Gap of an XYZ ferromagnet at its factorizing field on the stack of kagome layers

Spins ½ sit on the stack of kagome layers (each site has 4 in-plane bonds and 2 interlayer bonds). H sums a term h over the bonds: P + (3/2)Q, where P projects on |↑↑⟩ − 3|↓↓⟩ and Q on the singlet. Bound the least nonzero level Δ in the limit of large tori.

All bounds are rounded outwards (lower ones down, upper ones up). The percentage width comes from the printed bounds.

In Pauli matrices, h = 5/8 − (21/40)XX′ − (9/40)YY′ − (1/8)ZZ′ − (1/5)(Z + Z′). The two uniform products of |↑⟩ ± (√3/3)|↓⟩ have zero energy, and overlap by 1/2 per site.

Upper bounds. Call one ground state's spin 0 and the orthogonal spin 1. Then h gives 01 the energy 21/20 and 11 the energy 2/5, with amplitude −9/20 for 01 ↔ 10 and −√3/5 for 01 ↔ 11. Waves of a few flips become orthogonal to both ground states on large tori. One flip spread evenly over all sites costs 6 × 3/5 = 18/5. The normalized uniform waves of one flip, two on in-plane bonds and two on interlayer bonds have the matrix [[18/5,−2√6/5,−2√3/5], [−2√6/5,10,0], [−2√3/5,0,109/10]], whose lowest level gives Δ ≤ 3.40. Bloch waves of all configurations within 1, 2, 3, 4 moves of one flip (12, 80, 611, 4957 per cell, 2 s) give 3.40, 3.36, 3.36, 3.35, and 95.1% of the best one's weight is on single flips.

Lower bounds come from H² ≥ γH. In H², products of disjoint bonds are ≥ 0, and adjacent ones obey {h,h′} ≥ −c(h + h′), with c set by the worse parity sector of three spins:
on ↓↑↑, ↑↓↑, ↑↑↓, ↓↓↓: h + h′ = [[17,−15,0,−6], [−15,30,−15,0], [0,−15,17,−6], [−6,0,−6,36]]/20, {h,h′} = [[60,−255,261,−198], [−255,450,−255,180], [261,−255,60,−198], [−198,180,−198,648]]/400, c = 201/340
Also h ≤ h² ≤ (3/2)h. So each bond is left with γ = 1 − 10 × 201/340 ≈ −4.9, which proves nothing.

Knabe's argument squares the star of bonds at each site, which counts each adjacent pair once and each h² twice. The star of 6 has gap ≥ 0.661. Then each bond is left with γ = 0.661 + 0.661 − 3/2 ≈ −0.18, which proves nothing.
The triangles of bonds have gap 6/5. Square each instead, correct the count of h², and pay c for the adjacent pairs left over. Then the weakest bonds, the interlayer ones, are left with γ = 1 − 10 × 201/340 ≈ −4.9, which proves nothing.

A semidefinite program instead splits H² − γH, sharing out its nearby products and each P and Q among clusters so that every cluster's operator is ≥ 0:
clusters added | shapes so far | unknown weights | Δ ≥ | seconds
three connected sites | 4 | 10 | fails (≈ −3.3) | 0.03
a site with its neighbours and all their mutual bonds | 5 | 24 | 0.417 | 0.2
loops of 3, 4 and 6 sites | 7 | 36 | 0.865 | 0.2
all connected sets of 4 | 19 | 122 | 0.867 | 0.5
all connected sets of 5 | 64 | 701 | 1.24 | 2
two loops with a common bond, up to 7 sites | 68 | 765 | 1.83 | 2
Without the products of disjoint bonds, the last row would give 0.343.

So 1.83 ≤ Δ ≤ 3.35, a width of 45% of the upper bound.